Temple's inequality for a quadratic-plus-quartic potential in three dimensions

(a) A particle in three dimensions has H = −∇² + V with V = r⁴ + 2r² (ħ²/2m = 1). E₀ is its lowest energy. Enclose E₀ from the mean and variance of H in simple states, with a proved bound on the next level.
(b) E₀ is its lowest energy with angular momentum ℓ = 1. The rest is as in (a).
(c) E₀ is its lowest energy with angular momentum ℓ = 3. The rest is as in (a).

Bounds are rounded outwards (lower ones down, upper ones up), ρ is rounded down, and energy variances are rounded up. Gaps and percentages come from the rounded numbers as printed.

(a) The ground state has no node, so work among radial states. Here ∇²ψ = ψ″ + 2ψ′/r, with weight r².

Let E₁ be the next level in this sector. The harmonic potential V₀ = 4r² has levels eₙ = 2(4n + 3). Since
  V − V₀ + 1 = r⁴ − 2r² + 1 = (r² − 1)² ≥ 0
min–max gives E₁ ≥ 14 − 1 = 13.

If E₁ ≥ ρ, then (H − E₀)(H − ρ) ≥ 0, so a state of mean energy η < ρ and variance σ² gives Temple's bounds η − σ²/(ρ − η) ≤ E₀ ≤ η. Take ρ = 13.

For ψ = φ = e^(−9r²/8), (H − 27/4)ψ = (r⁴ − 49r²/16)φ. Averaging over the normalized φ², ⟨rⁿ⁺²⟩/⟨rⁿ⟩ = 2(n + 3)/9, so ⟨r²⟩ = 2/3, ⟨r⁴⟩ = 20/27, ⟨r⁶⟩ = 280/243 and ⟨r⁸⟩ = 560/243. Then
  (ψ, (H − 27/4)ψ) = ⟨r⁴ − 49r²/16⟩ = 20/27 − 49/24 = −281/216
  ‖(H − 27/4)ψ‖² = ⟨r⁸ − 49r⁶/8 + 2401r⁴/256⟩ = 560/243 − 1715/243 + 12005/1728 = 11375/5184
so η = 27/4 − 281/216 = 1177/216 and σ² = 11375/5184 − (281/216)² < 0.502. Thus E₀ ≥ 1177/216 − 0.502/(13 − 1177/216) > 5.382.

So 5.382 ≤ E₀ ≤ 5.450, a gap of 1.3% of the zero-point energy. Numerically (uncertified) E₀ ≈ 5.4098. On the same scale the lower bound misses it by 0.51%, and the upper by 0.74%. By Eckart's inequality this state has a squared overlap of at least (ρ − η)/(ρ − E₀) ≥ (1631/216)/(13 − 5.382) ≥ 0.9911 with the true one.

(b) Writing ψ = rYf(r), with Y a spherical harmonic, makes f a radial function in 5 dimensions, with ∇²f = f″ + 4f′/r and weight r⁴.

The harmonic potential V₀ = 25r²/4 has levels eₙ = (5/2)(4n + 5). Since
  V − V₀ + 289/64 = r⁴ − 17r²/4 + 289/64 = (r² − 17/8)² ≥ 0
min–max gives E₁ ≥ 45/2 − 289/64 = 1151/64.

Take ρ = 71/4.

For f = φ = e^(−7r²/6), (H − 35/3)f = (r⁴ − 31r²/9)φ. Averaging over the normalized φ², ⟨rⁿ⁺²⟩/⟨rⁿ⟩ = 3(n + 5)/14, so ⟨r²⟩ = 15/14, ⟨r⁴⟩ = 45/28, ⟨r⁶⟩ = 1215/392 and ⟨r⁸⟩ = 40095/5488. Then
  (f, (H − 35/3)f) = ⟨r⁴ − 31r²/9⟩ = 45/28 − 155/42 = −25/12
  ‖(H − 35/3)f‖² = ⟨r⁸ − 62r⁶/9 + 961r⁴/81⟩ = 40095/5488 − 4185/196 + 4805/252 = 248015/49392
so η = 35/3 − 25/12 = 115/12 and σ² = 248015/49392 − (25/12)² = 4205/6174. Thus E₀ ≥ 115/12 − (4205/6174)/(71/4 − 115/12) > 9.499.

So 9.499 ≤ E₀ ≤ 9.584, a gap of 0.89% of the height above the bottom of the well. Numerically (uncertified) E₀ ≈ 9.5448. On the same scale the lower bound misses it by 0.48%, and the upper by 0.41%. By Eckart's inequality this state has a squared overlap of at least (ρ − η)/(ρ − E₀) ≥ (49/6)/(71/4 − 9.499) ≥ 0.989 with the true one.

(c) Writing ψ = r³Yf(r), with Y a spherical harmonic, makes f a radial function in 9 dimensions, with ∇²f = f″ + 8f′/r and weight r⁸.

The harmonic potential V₀ = 25r²/4 has levels eₙ = (5/2)(4n + 9). Since
  V − V₀ + 289/64 = r⁴ − 17r²/4 + 289/64 = (r² − 17/8)² ≥ 0
min–max gives E₁ ≥ 65/2 − 289/64 = 1791/64.

Take ρ = 111/4.

For f = φ = e^(−5r²/4), (H − 45/2)f = (r⁴ − 17r²/4)φ. Averaging over the normalized φ², ⟨rⁿ⁺²⟩/⟨rⁿ⟩ = (n + 9)/5, so ⟨r²⟩ = 9/5, ⟨r⁴⟩ = 99/25, ⟨r⁶⟩ = 1287/125 and ⟨r⁸⟩ = 3861/125. Then
  (f, (H − 45/2)f) = ⟨r⁴ − 17r²/4⟩ = 99/25 − 153/20 = −369/100
  ‖(H − 45/2)f‖² = ⟨r⁸ − 17r⁶/2 + 289r⁴/16⟩ = 3861/125 − 21879/250 + 28611/400 = 29799/2000
so η = 45/2 − 369/100 = 1881/100 and σ² = 29799/2000 − (369/100)² = 6417/5000. Thus E₀ ≥ 1881/100 − (6417/5000)/(111/4 − 1881/100) = 27813/1490 > 18.6664.

For f = (1 + r²/2)φ with φ = e^(−3r²/2), (H − 19)f = (r⁶/2 − 5r⁴/2 + 3r² − 1)φ. Averaging over the normalized φ², ⟨rⁿ⁺²⟩/⟨rⁿ⟩ = (n + 9)/6, so ⟨r²⟩ = 3/2, ⟨r⁴⟩ = 11/4, ⟨r⁶⟩ = 143/24, ⟨r⁸⟩ = 715/48, ⟨r¹⁰⟩ = 12155/288 and ⟨r¹²⟩ = 230945/1728. Then
  ‖f‖² = ⟨r⁴/4 + r² + 1⟩ = 11/16 + 3/2 + 1 = 51/16
  (f, (H − 19)f) = ⟨r⁸/4 − 3r⁶/4 − r⁴ + 5r²/2 − 1⟩ = 715/192 − 143/32 − 11/4 + 15/4 − 1 = −143/192
  ‖(H − 19)f‖² = ⟨r¹²/4 − 5r¹⁰/2 + 37r⁸/4 − 16r⁶ + 14r⁴ − 6r² + 1⟩ = 230945/6912 − 60775/576 + 26455/192 − 286/3 + 77/2 − 9 + 1 = 5897/6912
so η = 19 + (−143/192)/(51/16) = 11485/612 and σ² = (5897/6912)/(51/16) − (143/612)² < 0.214. Thus E₀ ≥ 11485/612 − 0.214/(111/4 − 11485/612) > 18.7425.

So 18.7425 ≤ E₀ ≤ 18.7664, a gap of 0.13% of the height above the bottom of the well. Numerically (uncertified) E₀ ≈ 18.75871. On the same scale the lower bounds 18.6664 and 18.7425 miss it by 0.49% and 0.086%, and the upper bounds 18.8100 and 18.7664 by 0.27% and 0.041%. By Eckart's inequality the last state has a squared overlap of at least (ρ − η)/(ρ − E₀) ≥ (2749/306)/(111/4 − 18.7425) ≥ 0.9973 with the true one.